Going beyond T2′ by ruling out fractions of an electron: GaSi⁻ at 4.40 Å (triplet), in cc-pVDZ

GaSi⁻, with its nuclei 4.40 Å apart along z. We keep 8 electrons in 26 localized ROHF/cc-pVDZ orbitals of the triplet, and freeze 38 core electrons. They are 3 filled, 2 half filled, 3 empty valence and 18 outer.

H is the Hamiltonian in these orbitals, defined by its integrals rounded to doubles, and E₀ is its lowest triplet energy, in this finite basis and not the continuum. Energies are in millihartree, measured from the Hartree–Fock energy, rounded to −2211.99362 hartree. Hartree–Fock means the solution that our iterations reach, which need not be the lowest. Bounds are proved, rounding errors included, and other numbers are only computed. The bounds are rounded outwards, and the windows between them come from the printed numbers, as do percentages. A solve can stop short of its optimum, usually by under 0.1 millihartree, so two solves of the same program can differ slightly.

A lower bound L comes from a semidefinite program that writes H − L as a sum of squares, plus terms that vanish at this electron number and spin. The P, Q and G conditions supply the squares O†O in which O is a sum of terms a_p a_q (P), of terms a†_p a†_q (Q), or of terms a†_p a_q and a constant (G). The T2′ condition supplies (C + u)†(C + u) + (C + v)(C + v)†, whose three-body parts cancel. Here C is a sum of cubic terms a†_p a_q a_r, and u and v are sums of single annihilators. We take the state with S_z = S, and use the terms of T2′ that change S_z by ½. The dual program minimizes the energy over one- and two-electron density matrices that give the vanishing terms a zero mean and no allowed square a negative one. No real state need have these relaxed density matrices.

An upper bound comes from a trial state, for which we try two or more choices of orbitals and starting point, suggested by a rough solve with T2′, and keep the most promising. Apart from the bound, we compute the state's second-order perturbation correction, from a random sample of its terms if there are too many to sum. After the rough solve, each solve starts near the trial state's density matrices or from an earlier solution, so a relaxed value that hardly affects the lower bound can stay too close to the trial state's.

A selected-CI trial state of about 1 million determinants in atom-centred orbitals gives E₀ ≤ −200.9, and second-order perturbation theory would lower its energy by 0.05. P, Q and G give E₀ ≥ −245.7, so the window between the bounds is 44.8 wide. Adding T2′ gives E₀ ≥ −212.0, a window of 11.1. The rest of T2′, and the T1 condition, whose C is a sum of terms a_p a_q a_r, would together add 0.1.

To see what the relaxed density matrices of T2′ still get wrong, we recombine the orbitals into orthonormal ones that each lie on one atom. Outer orbitals lie beyond the valence shells.
number | orbital | occupation in the trial state | relaxed
1 | s(Ga) | 1.90 | 1.89
2 | px(Ga) | 0.05 | 0.58
3 | px(Si) | 0.97 | 0.88
4 | s(Si) | 1.92 | 1.91
5 | py(Si) | 0.98 | 0.89
6 | pz(Si) | 0.84 | 0.86
7 | py(Ga) | 0.98 | 0.57
8 | pz(Ga) | 0.19 | 0.25
9–17 | outer(Ga) | 0.08 | 0.07
18–26 | outer(Si) | 0.10 | 0.09

The number N_A of electrons in any set A of these orbitals has integer eigenvalues, so (N_A − k)(N_A − k − 1) ≥ 0 for every integer k. If N_A has the mean k + f, with 0 ≤ f < 1, this says that its variance is at least f(1 − f). That is a condition on the two-electron density matrix, but P, Q, G and T2′ don't always imply it. Where it fails, we let X be the sum of the most violated of these operators, and bound H − μX, which lies below H for μ ≥ 0. The bound is concave in μ, and its slope is minus the relaxed mean of X. So the first slope limits the gain, and the best μ is where that mean changes sign. We round the largest possible gains up.

Each of up to four rounds tests one or more sets that hold all the orbitals of an atom or a fragment. Later rounds skip those that were far from violated, but always keep the tightest. Each round also runs a local search over all sets from 300 random starts, but we list and use the set that this finds only if it is violated by at least 0.01, and by 15% more than the others. We start at the μ whose largest possible gain is about 45% of the distance from the bound to the trial energy with its second-order correction, and choose up to five more from the results so far and the distance that is left.

Round 1.
set | mean and variance in the trial state | relaxed | relaxed variance − f(1 − f)
A1 = {1, 2, 7–17}, on Ga | 3.194, 0.165 | 3.365, 0.078 | 0.078 − 0.365·0.635 = −0.154
Take X = (N_A1 − 3)(N_A1 − 4), whose relaxed mean is −0.154.
μ | largest possible gain | E₀ ≥ | gain | relaxed mean of N_A1 | of X
32 | 5.0 | −207.9 | 4.1 | 3.32 | −0.096
64 | 9.9 | −206.2 | 5.8 | 3.26 | −0.007
74 | 11.4 | −206.2 | 5.8 | 3.24 | 0.021
We keep μ = 64, which leaves a window of 5.3.

Round 2, keeping what we have subtracted so far.
set | mean and variance in the trial state | relaxed | relaxed variance − f(1 − f)
A1 | 3.194, 0.165 | 3.256, 0.184 | 0.184 − 0.256·0.744 = −0.006
A2 = {3–6, 18, 20–26}, found by a search | 4.794, 0.174 | 4.728, 0.185 | 0.185 − 0.728·0.272 = −0.013
Take X = (N_A2 − 4)(N_A2 − 5), whose relaxed mean is −0.013.
μ | largest possible gain | E₀ ≥ | gain | relaxed mean of N_A2 | of X
180 | 2.4 | −1715.9 | −1509.7 | 0.06 | 19.563
100 | 1.3 | −336.1 | −129.9 | 1.99 | 6.689
80 | 1.1 | −236.4 | −30.2 | 4.38 | 2.246
66 | 0.9 | −217.1 | −10.9 | 4.94 | 0.839
52 | 0.7 | −209.7 | −3.5 | 4.80 | 0.295
38 | 0.5 | −207.3 | −1.1 | 4.75 | 0.093
No try gains enough to keep, so we stop.
The best μ is smaller than any of these, and could gain at most 0.5.

So the best try gives −206.2 ≤ E₀ ≤ −200.9, and these inequalities have closed 52% of the window that T2′ left.